Temple's inequality for a particle on the 4-sphere

(a) A particle on the unit 4-sphere has H = −∇² + V with V = −(1/4) cos θ + cos²θ (ħ²/2m = 1), where θ is the angle from a pole. E₀ is its lowest energy. Enclose E₀ from the mean and variance of H in simple states, with a proved bound on the next level.
(b) As in (a), with V = −(1/2) cos θ + cos²θ.

Bounds are rounded outwards (lower ones down, upper ones up), ρ is rounded down, and energy variances are rounded up. Gaps and percentages come from the rounded numbers as printed.

(a) The ground state has no node, so work among functions of θ alone. Here ∇²ψ = ψ″ + 3ψ′ cot θ, with weight sin³θ. With c = cos θ ∈ [−1, 1], V = c² − c/4.

Let E₁ be the next level in this sector. Without V, level n is n(n + 3). Since
  V + 1/64 = c² − c/4 + 1/64 = (c − 1/8)² ≥ 0
min–max gives E₁ ≥ 4 − 1/64 = 255/64.

If E₁ ≥ ρ, then (H − E₀)(H − ρ) ≥ 0, so a state of mean energy η < ρ and variance σ² gives Temple's bounds η − σ²/(ρ − η) ≤ E₀ ≤ η. Take ρ = 31/8.

For ψ = 1, Hψ = c² − c/4. Averaging over the normalized measure, ⟨cⁿ⁺²⟩/⟨cⁿ⟩ = (n + 1)/(n + 5) and odd moments vanish, so ⟨c²⟩ = 1/5 and ⟨c⁴⟩ = 3/35. Then
  (ψ, Hψ) = ⟨c² − c/4⟩ = 1/5
  ‖Hψ‖² = ⟨c⁴ − c³/2 + c²/16⟩ = 3/35 + 1/80 = 11/112
so η = 1/5 and σ² = 11/112 − (1/5)² = 163/2800. Thus E₀ ≥ 1/5 − (163/2800)/(31/8 − 1/5) = 379/2058 > 0.1841.

So 0.1841 ≤ E₀ ≤ 0.2000, a gap of 7.6% of the zero-point energy (0.208). Numerically (uncertified) E₀ ≈ 0.19272. On the same scale the lower bound misses it by 4.1%, and the upper by 3.5%. By Eckart's inequality this state has a squared overlap of at least (ρ − η)/(ρ − E₀) ≥ (147/40)/(31/8 − 0.1841) ≥ 0.9956 with the true one.

(b) With c = cos θ ∈ [−1, 1], V = c² − c/2.

Without V, level n is n(n + 3). Since
  V + 1/16 = c² − c/2 + 1/16 = (c − 1/4)² ≥ 0
min–max gives E₁ ≥ 4 − 1/16 = 63/16.

Take ρ = 63/16.

For ψ = 1 + c/5, Hψ = c³/5 + 9c²/10 + 3c/10. Averaging over the normalized measure, ⟨cⁿ⁺²⟩/⟨cⁿ⟩ = (n + 1)/(n + 5) and odd moments vanish, so ⟨c²⟩ = 1/5, ⟨c⁴⟩ = 3/35 and ⟨c⁶⟩ = 1/21. Then
  ‖ψ‖² = ⟨c²/25 + 2c/5 + 1⟩ = 1/125 + 1 = 126/125
  (ψ, Hψ) = ⟨c⁴/25 + 19c³/50 + 24c²/25 + 3c/10⟩ = 3/875 + 24/125 = 171/875
  ‖Hψ‖² = ⟨c⁶/25 + 9c⁵/25 + 93c⁴/100 + 27c³/50 + 9c²/100⟩ = 1/525 + 279/3500 + 9/500 = 523/5250
so η = (171/875)/(126/125) = 19/98 and σ² = (523/5250)/(126/125) − (19/98)² < 0.0613. Thus E₀ ≥ 19/98 − 0.0613/(63/16 − 19/98) > 0.1775.

So 0.1775 ≤ E₀ ≤ 0.1939, a gap of 6.6% of the zero-point energy (0.247). Numerically (uncertified) E₀ ≈ 0.18426. On the same scale the lower bound misses it by 2.7%, and the upper by 3.9%. By Eckart's inequality this state has a squared overlap of at least (ρ − η)/(ρ − E₀) ≥ (2935/784)/(63/16 − 0.1775) ≥ 0.9956 with the true one.